Rydberg blockade on a king's graph with vacancies (23 atoms), at detuning Δ = 0

23 atoms sit on a square grid of spacing 1 (dots are empty):
  1  2  3  4  .  5
  6  7  .  8  9 10
 11 12  . 13 14  .
 15 16 17  . 18 19
 20  . 21 22 23  .
A radius of 1.6 blockades 49 pairs. No such pair may be doubly excited. In units of half the Rabi frequency, H = −Σ σˣᵢ − Δk on the allowed configurations, where k counts excited atoms and Δ = 0. Bound the lowest energy E₀.

Bounds, including those on Hψ/ψ, ⟨k⟩ and the cliques' levels, are rounded outwards (lower ones down, upper ones up). Widths come from the printed bounds.

Keeping the blockade only inside the cliques {1,2,6,7}, {3,4}, {5,10}, {8,9,13,14}, {11,12,15,16}, {17,21,22}, {18,19,23}, {20} enlarges the space, which can only lower the energy. Each clique is then a superatom whose drive grows as √size, with lowest level −√4 = −2, −√3 > −1.733, −√2 > −1.415 and −√1 = −1, so E₀ ≥ −3×2 − 2×1.733 − 2×1.415 − 1 = −13.296.

Off-diagonal elements are ≤ 0, so E₀ ≥ min Hψ/ψ for any ψ > 0 (Barta). The N(k) configurations with k excitations leave at most F(k) atoms free to be excited. Take ψ = 0.6ᵏ. Then Hψ/ψ (last column) is lowest for an excited set that leaves the most free:
k | N | such a set | its free atoms | F | −k/0.6 − 0.6F ≥
0 | 1 | {} | {1…23} | 23 | −13.8
1 | 23 | {5} | {1,2,3,4,6,7,8,11…23} | 20 | −13.67
2 | 204 | {4,5} | {1,2,6,7,11…23} | 17 | −13.54
3 | 892 | {1,11,20} | {3,4,5,8,9,10,13,14,17,18,19,21,22,23} | 14 | −13.4
4 | 2058 | {1,3,11,20} | {5,9,10,13,14,17,18,19,21,22,23} | 11 | −13.27
5 | 2508 | {4,5,13,19,22} | {1,2,6,7,11,12,15,16,20} | 9 | −13.74
6 | 1546 | {4,5,13,19,20,21} | {1,2,6,7,11,12} | 6 | −13.6
7 | 430 | {1,3,5,11,13,19,20} | {21,22} | 2 | −12.87
8 | 45 | {1,3,5,11,13,19,20,21} | {} | 0 | −13.34
So this ψ gives E₀ ≥ −13.80. From above, ψ = 0.55ᵏ weights the rows by N×0.3025ᵏ ≈ 1, 6.96, 18.7, 24.7, 17.2, 6.35, 1.18, 0.0997, 0.00316. The unrounded weights give ⟨k⟩ ≥ 2.977, so E₀ ≤ −(2/0.55)⟨k⟩ ≤ −10.82.

Now let ψ be any function of k. Barta gives E₀ ≥ −13.47 if every ratio r(k) = ψ(k+1)/ψ(k) has F(k)r(k) ≤ 13.47 − k/r(k−1). Rounding each down:
  r(0) = 13.47/23 → 0.5856
  r(1) = (13.47 − 1/0.5856)/20 → 0.5881
  r(2) = (13.47 − 2/0.5881)/17 → 0.5923
  r(3) = (13.47 − 3/0.5923)/14 → 0.6003
  r(4) = (13.47 − 4/0.6003)/11 → 0.6187
  r(5) = (13.47 − 5/0.6187)/9 → 0.5987
  r(6) = (13.47 − 6/0.5987)/6 → 0.5747
  r(7) = (13.47 − 7/0.5747)/2 → 0.6448
and finally 13.47 − 8/0.6448 ≈ 1.1 ≥ 0. This is a tridiagonal eigenproblem with squared off-diagonals (k+1)F(k) = 23, 40, 51, 56, 55, 54, 42, 16. Rayleigh's upper bound replaces F(k) by its mean (k+1)N(k+1)/N(k), giving 23, 2²×204/23 ≈ 35.5, 3²×892/204 ≈ 39.4, 4²×2058/892 ≈ 36.9, 5²×2508/2058 ≈ 30.5, 6²×1546/2508 ≈ 22.2, 7²×430/1546 ≈ 13.6, 8²×45/430 ≈ 6.70.

Barta's and Rayleigh's bounds, each optimized separately, with parameters counted after symmetry and widths relative to the 11.1994 that driving provably gains:
  ψ(k), from the two tridiagonal eigenvalues (8 parameters): [−13.4661, −10.8571], 23%
  a factor per excited atom (23 parameters, 0.4 s): [−12.7944, −11.1587], 15%
  × a function of k (30 parameters, 0.6 s): [−12.4181, −11.1655], 11%
  × a factor per free atom (50 parameters, 5 s): [−11.4083, −11.1971], 1.9%
  × pair factors at distance 2 in the blockade graph (101 parameters, 19 s): [−11.3155, −11.1980], 1.0%
  eigenvector (all 7707 configurations): [−11.1995, −11.1994]

Elsewhere ψ(k) gives [−4.96, −4.59] at Δ = −4, [−23.62, −19.55] at Δ = 2 and [−160.81, −160.33] at Δ = 20. For large Δ the ends approach −8Δ − 16/Δ and −8Δ − 6.70/Δ.